Bound states of a waveguide dead end with one lead

· · A · · ·
· · B C · ·
· · D E F G
H I J K L ·
↓ · M · · ·

A to M are unit squares. The arrow continues its row or column to infinity. With hard walls, bound the eigenvalues λₙ of −∇² below the continuum.

Bounds are rounded outwards (lower ones down, upper ones up). Gaps and binding energies come from the printed numbers.

The lead is 1 wide, so the continuum's edge is π² = 9.869604. Hersch's method gives each shared border its own number p, and adds p∫ψ² over that border to the energy on one side and −p∫ψ² on the other, which changes nothing in total. Each piece then separates into intervals with these Robin coefficients at their ends (∞ at walls), and λ₁ is at least the lowest piece's level. The table gives each interval's two coefficients and its ground state, with rounded constants and coordinates measured within the piece, and adds up the exact levels, each rounded down.

piece | x ends: ground state | y ends: ground state | level ≥
A | (∞, ∞): sin(πx) | (−2.7, ∞): sinh(2.67(1−y)) | 9.86 − 7.16 = 2.70
B | (∞, −0.1): sin(1.50x) | (−0.6, 2.7): sin(0.529(1−y) + 0.19) | 2.26 + 0.28 = 2.54
C | (0.1, ∞): sin(1.63(1−x)) | (−1.1, ∞): sinh(0.553(1−y)) | 2.66 − 0.31 = 2.35
D | (∞, −0.3): sin(1.35x) | (0.1, 0.6): cos(0.782y − 0.13) | 1.82 + 0.61 = 2.43
E | (0.3, 1.2): cos(1.10x − 0.27) | (0.3, 1.1): cos(1.07y − 0.27) | 1.20 + 1.14 = 2.34
F | (−1.2, 2.7): sinh(1.09(1−x) + 0.43) | (0.6, ∞): sin(1.88(1−y)) | −1.19 + 3.53 = 2.34
G | (−2.7, ∞): sinh(2.67(1−x)) | (∞, ∞): sin(πy) | −7.16 + 9.86 = 2.70
H | (∞, −1.9): sinh(1.80x) | (2.73, ∞): sin(2.42(1−y)) | −3.24 + 5.84 = 2.60
I | (1.9, −2.7): cosh(2.70x + 0.87) | (∞, ∞): sin(πy) | −7.32 + 9.86 = 2.54
J | (2.7, −0.1): sin(1.09x + 0.39) | (2.7, −0.1): sin(1.09y + 0.39) | 1.19 + 1.19 = 2.38
K | (0.1, 0.5): cos(0.734x − 0.14) | (∞, −0.3): sin(1.35y) | 0.53 + 1.82 = 2.35
L | (−0.5, ∞): sin(1.17(1−x)) | (∞, −0.6): sin(1.05y) | 1.35 + 1.10 = 2.45
M | (∞, ∞): sin(πx) | (∞, −2.7): sinh(2.67y) | 9.86 − 7.16 = 2.70

The lead at H, with p = −2.73, has π² − 2.73² ≥ 2.41. So λ₁ ≥ 2.34.

Cutting off a lead 1.5 widths down with a Robin wall of coefficient κ leaves a tail that costs at least its threshold minus κ². So λₙ is at least the smaller of that and the cut region's n-th level, which finite elements bound by Lehmann–Goerisch. The same functions, with tails that decay at the rate κ, give upper bounds. Binding is the edge minus the upper bound.

n | κ | lower | upper | binding/edge | gap/binding
1 | 2.701 | 2.57048 | 2.57050 | 74.0% | 0.00027%
2 | 2.139 | 5.29080 | 5.29088 | 46.4% | 0.0017%
3 | 1.993 | 5.89572 | 5.89579 | 40.3% | 0.0018%
4 | 0.988 | 8.89298 | 8.89308 | 9.89% | 0.010%
5 | 0.6697 | 9.42074 | 9.42088 | 4.55% | 0.031%

Neumann cuts at the arrows' tails leave level 6 at or above 10.13, so exactly five levels lie below the edge. The maps give the trial probabilities in percent (uncertified), with the sign of ψ, or ± where both signs matter.

n = 1, with under 1% in the lead:
 ·  · <1  ·  ·  ·
 ·  ·  5  6  ·  ·
 ·  · 17 34  6 <1
<1 <1 10 17  5  ·
 ·  · <1  ·  ·  ·

n = 2, with under 1% in the lead:
  ·   ·  +1   ·   ·   ·
  ·   · +19 +12   ·   ·
  ·   · +13 ±11 −16  −1
 <1  <1  <1 −12 −15   ·
  ·   ·  <1   ·   ·   ·

n = 3, with under 1% in the lead:
  ·   ·  <1   ·   ·   ·
  ·   ·  −6  −8   ·   ·
  ·   ·  ±7  ±9  −9  −1
 <1  +4 +42  ±7  −4   ·
  ·   ·  +3   ·   ·   ·

n = 4, with 7% in the lead:
  ·   ·  +2   ·   ·   ·
  ·   · +10  +2   ·   ·
  ·   ·  ±3 −10 +10  +2
+14 +15 +13  −4  +5   ·
  ·   ·  +3   ·   ·   ·

n = 5, with 27% in the lead:
  ·   ·  −2   ·   ·   ·
  ·   ·  −9  ±1   ·   ·
  ·   ·  ±1  +8  −2  −1
+31  +7  −5  ±1  −3   ·
  ·   ·  −2   ·   ·   ·